Temple's inequality by Wick ordering in two dimensions

(a) A particle in two dimensions has H = −∇² + V with V = x⁴/2 + y⁴/5 + xy²/5 + y² (ħ²/2m = 1). E₀ is its lowest energy. Enclose E₀ from the mean and variance of H in a Gaussian.
(b) As in (a), with V = x⁴/2 + y⁴/5 + xy²/5 + x² + y².
(c) As in (a), with V = x⁴/2 + y⁴/5 + xy²/5 + 4x² + y².

Bounds are rounded outwards (lower ones down, upper ones up), and energy variances are rounded up. Gaps and percentages come from the rounded numbers as printed.

(a) The ground state is unchanged by every reversal of coordinates that keeps V; let E₁ be the next such level. With V₀ = x² + y²,
  V − V₀ = (1/2)(x² − y²/10 − 251/250)² + (39/200)(y² − 167/325)² + (1/10)(xy + y)² + x²/250 − 22567/40625
V₀'s first such excited state is the one that grows as x times its Gaussian, at 1 + 1 + 2 = 4, so E₁ ≥ 4 − 22567/40625 > 17/5 = ρ. If E₁ ≥ ρ, then (H − E₀)(H − ρ) ≥ 0, so a state of mean energy η < ρ and variance σ² gives Temple's bounds η − σ²/(ρ − η) ≤ E₀ ≤ η.

If a Gaussian φ² gives x the variance α, the Wick powers :x²: = x² − α, :x³: = x³ − 3αx and :x⁴: = x⁴ − 6αx² + 3α² are orthogonal, with ⟨(:xⁿ:)²⟩ = n!αⁿ. Mixed powers are their products. In them, the constant term of Hφ/φ is η and the rest gives σ².

Take φ = e^(−x²/2 − y²/2), with variances (1/2, 1/2). Then
  Hφ/φ = x⁴/2 + y⁴/5 + xy²/5 − x² + 2
    = (1/2):x⁴: + (1/5):y⁴: + (1/5):xy²: + (1/2):x²: + (3/5):y²: + (1/10):x: + 81/40
  σ² = (1/2)²(3/2) + (1/5)²(3/2) + (1/5)²(1/4) + (1/2)²(1/2) + (3/5)²(1/2) + (1/10)²(1/2) ≤ 0.755
with 50% of that from :x⁴:. So η = 81/40 and E₀ ≥ 81/40 − 0.755/(17/5 − 81/40) = 3247/2200 > 1.475.

Take φ = e^(−5x²/8 − 5y²/8), with variances (2/5, 2/5). Then
  Hφ/φ = x⁴/2 + y⁴/5 + xy²/5 − 25x²/16 − 9y²/16 + 5/2
    = (1/2):x⁴: + (1/5):y⁴: + (1/5):xy²: − (29/80):x²: − (33/400):y²: + (2/25):x: + 993/500
  σ² = (1/2)²(384/625) + (1/5)²(384/625) + (1/5)²(16/125) + (29/80)²(8/25) + (33/400)²(8/25) + (2/25)²(2/5) ≤ 0.231
with 66% of that from :x⁴:. So η = 993/500 and E₀ ≥ 993/500 − 0.231/(17/5 − 993/500) = 92043/50500 > 1.822.

So 1.822 ≤ E₀ ≤ 1.986, a gap of 8.4% of the zero-point energy. Numerically (uncertified) E₀ ≈ 1.9577. On the same scale the lower bounds 1.475 and 1.822 miss it by 25% and 6.9%, and the upper bounds 2.025 and 1.986 by 3.4% and 1.4%.

(b) With V₀ = 9x²/4 + y²,
  V − V₀ = (1/2)(x² − 17/12)² + (1/5)(y² + x/2)² + 7x²/60 − 289/288
V₀'s first such excited state is the one that grows as x times its Gaussian, at 3/2 + 1 + 3 = 11/2, so E₁ ≥ 11/2 − 289/288 > 22/5 = ρ.

Take φ = e^(−3x²/4 − 3y²/4), with variances (1/3, 1/3). Then
  Hφ/φ = x⁴/2 + y⁴/5 + xy²/5 − 5x²/4 − 5y²/4 + 3
    = (1/2):x⁴: + (1/5):y⁴: + (1/5):xy²: − (1/4):x²: − (17/20):y²: + (1/15):x: + 12/5
  σ² = (1/2)²(8/27) + (1/5)²(8/27) + (1/5)²(2/27) + (1/4)²(2/9) + (17/20)²(2/9) + (1/15)²(1/3) ≤ 0.265
with 61% of that from :y²:. So η = 12/5 and E₀ ≥ 12/5 − 0.265/(22/5 − 12/5) = 907/400 > 2.267.

Take φ = e^(−3x²/4 − 3y²/5), with variances (1/3, 5/12). Then
  Hφ/φ = x⁴/2 + y⁴/5 + xy²/5 − 5x²/4 − 11y²/25 + 27/10
    = (1/2):x⁴: + (1/5):y⁴: + (1/5):xy²: − (1/4):x²: + (3/50):y²: + (1/12):x: + 569/240
  σ² = (1/2)²(8/27) + (1/5)²(625/864) + (1/5)²(25/216) + (1/4)²(2/9) + (3/50)²(25/72) + (1/12)²(1/3) ≤ 0.126
with 59% of that from :x⁴:. So η = 569/240 and E₀ ≥ 569/240 − 0.126/(22/5 − 569/240) > 2.308.

So 2.308 ≤ E₀ ≤ 2.371, a gap of 2.7% of the zero-point energy. Numerically (uncertified) E₀ ≈ 2.3587. On the same scale the lower bounds 2.267 and 2.308 miss it by 3.9% and 2.1%, and the upper bounds 2.400 and 2.371 by 1.8% and 0.52%.

(c) With V₀ = 4x² + y²,
  V − V₀ = (1/2)(x² − 1/2)² + (1/5)(y² + x/2)² + 9x²/20 − 1/8
V₀'s first such excited state is the one that grows as x times its Gaussian, at 2 + 1 + 4 = 7, so E₁ ≥ 7 − 1/8 = 55/8 = ρ.

Take φ = e^(−x² − 3y²/4), with variances (1/4, 1/3). Then
  Hφ/φ = x⁴/2 + y⁴/5 + xy²/5 − 5y²/4 + 7/2
    = (1/2):x⁴: + (1/5):y⁴: + (1/5):xy²: + (3/4):x²: − (17/20):y²: + (1/15):x: + 519/160
  σ² = (1/2)²(3/32) + (1/5)²(8/27) + (1/5)²(1/18) + (3/4)²(1/8) + (17/20)²(2/9) + (1/15)²(1/4) ≤ 0.27
with 59% of that from :y²:. So η = 519/160 and E₀ ≥ 519/160 − 0.27/(55/8 − 519/160) > 3.1693.

Take φ = e^(−11x²/10 − 3y²/5), with variances (5/22, 5/12). Then
  Hφ/φ = x⁴/2 + y⁴/5 + xy²/5 − 21x²/25 − 11y²/25 + 17/5
    = (1/2):x⁴: + (1/5):y⁴: + (1/5):xy²: − (87/550):x²: + (3/50):y²: + (1/12):x: + 93143/29040
  σ² = (1/2)²(1875/29282) + (1/5)²(625/864) + (1/5)²(125/1584) + (87/550)²(25/242) + (3/50)²(25/72) + (1/12)²(5/22) ≤ 0.0536
with 54% of that from :y⁴:. So η = 93143/29040 and E₀ ≥ 93143/29040 − 0.0536/(55/8 − 93143/29040) > 3.1927.

So 3.1927 ≤ E₀ ≤ 3.2075, a gap of 0.46% of the zero-point energy. Numerically (uncertified) E₀ ≈ 3.20301. On the same scale the lower bounds 3.1693 and 3.1927 miss it by 1.1% and 0.32%, and the upper bounds 3.2438 and 3.2075 by 1.3% and 0.14%.